Barta's bound for the XY model on a polyhedron of 12 triangles, 6 quadrilaterals and 2 hexagons

For 18 spins 1/2, H = Σ (−SᵢˣSⱼˣ − SᵢʸSⱼʸ) over 36 bonds: the path 1–2–…–18, 1–6, 1–9, 2–9, 3–8, 4–8, 5–7, 7–9, 7–10, 7–14, 8–14, 8–17, 9–17, 10–12, 10–14, 10–17, 11–18, 13–15, 14–17, 16–18. Bound the lowest energy E with total Sᶻ = 0, and the step from E to the lowest energy with Sᶻ = 1.

Bounds are rounded outwards (lower ones down, upper ones up) unless marked “about”, and the stars' minima are rounded down. Errors and the step's range come from the printed bounds.

Every exchange element is −1/2, though the graph has odd loops, so E ≥ min Hψ/ψ for any ψ > 0 on the 48,620 configurations with 9 spins down. If a counts antiparallel bonds, ψ = 1 has Hψ/ψ = −0.5a. As a is at most 26 and averages 36×2×9×9/(18×17) = 324/17, −13 ≤ E ≤ −9.529.

Take ψ = tᵃ with t = 1.11. Exchanging an antiparallel bond's spins adds −½t^(the change in a) to the diagonal energy. The worst configuration at each a:
a | configurations | down spins of the worst | Hψ/ψ
26 | 192 | {1,3,5,7,8,10,11,13,16} | −½(6 + 2t⁻¹ + 12t⁻² + 4t⁻³ + 2t⁻⁴) ≥ −10.892
25 | 336 | {1,2,4,6,8,10,11,13,16} | −½(2t + 3 + 3t⁻¹ + 12t⁻² + 3t⁻⁴ + 2t⁻⁵) ≥ −10.413
24 | 1760 | {1,3,5,7,9,10,11,13,16} | −½(6t² + 2 + 6t⁻¹ + 8t⁻² + 2t⁻⁴) ≥ −11.305
23 | 2328 | {1,4,7…11,13,16} | −½(t³ + t² + 3t + 10 + t⁻¹ + 4t⁻² + 2t⁻³ + t⁻⁴) ≥ −11.100
22 | 4206 | {2,3,5,7,9,10,11,13,16} | −½(7t² + 3t + 4 + 3t⁻¹ + 4t⁻² + t⁻⁴) ≥ −11.282
21 | 6264 | {1,4,7…11,15,16} | −½(t³ + 2t² + 4t + 12 + 2t⁻¹) ≥ −11.037
20 | 6540 | {2,3,5,7,9,10,11,15,16} | −½(8t² + 6t + 6) ≥ −11.259
19 | 7224 | {1,3,6,7,8,10,11,14,15} | −½(t⁴ + 2t³ + 6t² + 2t + 7 + t⁻¹) ≥ −10.884
18 | 6260 | {2,3,5,6,7,10,11,14,15} | −½(4t⁴ + 6t² + 4t + 4) ≥ −10.953
17 | 5088 | {1,2,4,5,9,10,11,12,15} | −½(5t⁴ + t³ + 5t² + 2t + 3 + t⁻²) ≥ −10.576
16 | 3816 | {1,2,5,7,9,10,11,12,15} | −½(3t⁶ + 4t⁴ + 3t² + 2 + 2t⁻¹ + 2t⁻²) ≥ −10.403
15 | 2168 | {1…5,11,12,15,16} | −½(6t⁵ + 3t³ + 6) ≥ −10.107
14 | 1380 | {1,2,5,7,9…13} | −½(3t⁶ + 4t⁴ + 3t² + t + 1 + t⁻¹ + t⁻²) ≥ −9.602
13 | 696 | {1…5,12,13,15,16} | −½(8t⁵ + t³ + 2t² + 2) ≥ −9.657
12 | 252 | {1,2,3,6,7,9,10,11,12} | −½(3t⁶ + 4t⁴ + 3t² + 2t) ≥ −8.800
11 | 96 | {1…6,11,12,13} | −½(8t⁵ + t³ + 2t²) ≥ −8.657
10 | 12 | {1,2,5,6,7,9,10,11,12} | −½(6t⁶ + 4t⁴) ≥ −8.648
6 | 2 | {1…9} | −½(6t⁶) ≥ −5.612
So E ≥ −11.305. Raising t worsens the row a = 22, and lowering it a = 24. Numerically, those values of a hold 16% and 12% of the true state's weight.

For comparison, a star of d bonds with Sᶻ = m has its lowest level at −Δ/4 − ½√((d+1)²/4 + (Δ² − 1)m²) if |m| ≤ (d − 1)/2, where Δ = 0 is the zz coupling. Its polarized states, at Δd/4, lie higher. H is half the sum of the stars of 3 and 6 bonds around every site, with the minima −4/4 and −½√(3.5² − 1×0.5²), so E ≥ ½(−12×1 − 6×1.733) = −11.199.

The eigenvector certifies −10.14128 ≤ E ≤ −10.14127. Barta's and Rayleigh's bounds, each optimized, with parameters counted after symmetry and errors relative to that upper end:
  tᵃ (1 parameter, 0.1 s): −11.293 (11%) and −10.015 (1.2%)
  a factor per bond (5 parameters, 0.2 s): −10.905 (7.5%) and −10.082 (0.58%)
  + pairs at distance 2 (11 parameters, 0.3 s): −10.344 (2.0%) and −10.127 (0.14%)
  + all pairs (16 parameters, 0.5 s): −10.293 (1.5%) and −10.1401 (0.012%)
Rayleigh's best t is about 1.148, and at its unrounded value Barta's bound is about −11.7.

With 8 spins down, such functions give [−10.181, −10.0165]. So by them alone the step lies between −10.181 + 10.1401 = −0.0409 and −10.0165 + 10.293 = 0.2765, which doesn't even show its sign. That sector's eigenvector certifies [−10.01766, −10.01765], and the two eigenvectors narrow the difference to [0.12361, 0.12363].